A one-dimensional cluster ABC with contact forces

The real line holds one particle A of mass 5, one particle B of mass 4 and one particle C of mass 2. H = Σpᵢ²/2mᵢ + Σgᵢⱼδ(xᵢ − xⱼ) over three pairs (ħ = 1), where g(AB) = −1, g(AC) = 0 and g(BC) = −1. Is ABC stable, and where is the bottom E of its spectrum?

Decimal bounds, including those on the margin of stability, are rounded outwards (lower ones down, upper ones up). Percentages come from the printed bounds.

A pair of reduced mass μ has the cusp exp(−κ|x|), with κ = −μg: κ(AB) = 1 × 20/9 = 20/9, κ(AC) = 0 × 10/7 = 0 and κ(BC) = 1 × 4/3 = 4/3. So AB is bound at −½ × 20/9 × 1 = −10/9 and BC is bound at −½ × 4/3 × 1 = −2/3.

Hall–Post: the internal kinetic energy is the sum of the pairs' relative ones with weights (mᵢ + mⱼ)/11, and each weight divides that pair's energy. That gives E ≥ −(10/9)/(9/11) − (2/3)/(6/11) = −209/81 ≥ −2.5803.

Barta: E is at least the least Hψ/ψ of any positive ψ. The product ψ of the three cusps cancels every δ, and decays in each gap at the rate a = Σκ of the pairs spanning it. With vᵢ = −∂ᵢ ln ψ/mᵢ, the three orderings up to reflection have
ordering | a | v | Hψ/ψ = −Σ½mv² | probability
ABC | 20/9, 4/3 | −4/9, 2/9, 2/3 | −40/81 − 8/81 − 4/9 = −28/27 | 1/2
ACB | 20/9, 32/9 | −4/9, −2/3, 8/9 | −40/81 − 4/9 − 128/81 = −68/27 | 3/16
BAC | 32/9, 4/3 | −8/9, 4/9, 2/3 | −128/81 − 40/81 − 4/9 = −68/27 | 5/16
The least value, in ACB and BAC, proves E ≥ −68/27 ≥ −2.5186. The probabilities go as 1/Πa, and averaging gives E ≤ −16/9 ≤ −1.7777.

The v need not be a gradient. Squaring ∂ᵢ + mᵢvᵢ proves E ≥ −max Σ½mv² whenever the separation speeds of two neighbours, before and after their exchange, add up to at least −2g: 2 for AB, 0 for AC and 2 for BC. The optimum rounds to this, with v reversed and negated in mirror images.
ordering | v | Σ½mv²
ABC | −0.59, 0.27, 0.92 | 1.86245
ACB | −0.38, −0.59, 0.76 | 1.8643
BAC | −0.76, 0.38, 0.59 | 1.8643
In ABC, for instance, AB has 0.86 + 1.14 = 2 with BAC and BC has 0.65 + 1.35 = 2 with ACB. Hence E ≥ −1.8643.

For an upper bound, let the rate in a gap depend freely on the two groups that it separates: a = 2.5 for A–BC, 3.3 for B–AC and 1.5 for C–AB.
ordering | probability, rounded to sum to 1 | v | Σ½mv² | contacts Σga
ABC | 0.4520 | −0.5, 0.25, 0.75 | 1.313 | −2.5 − 1.5 = −4
ACB | 0.2055 | −0.5, −0.4, 0.825 | 2.146 | −3.3
BAC | 0.3425 | −0.825, 0.36, 0.75 | 2.248 | −3.3
The unrounded entries give E ≤ −1.8123, and sums of 3, 8 and 24 such functions give −1.8203, −1.8289 and −1.8303 (0.42 s).

Against E ≤ −1.8303, relative gaps are 41% for Hall–Post, 38% for Barta and 1.8% for the unrounded v, whose bound is −1.8636 (7 ms). Uncertified, the optimum's multipliers (and the trial state) give probability 0.390 (0.432) to ABC, 0.375 (0.356) to BAC and 0.235 (0.212) to ACB, while ⟨δ⟩ is 2.29 (2.27) for AB, 0.88 (0.98) for AC and 1.44 (1.39) for BC.

Thresholds are −10/9 for C + AB, −2/3 for A + BC and 0 for B + AC. So ABC is stable, by at least 0.7191 and at most 0.7525, against C + AB.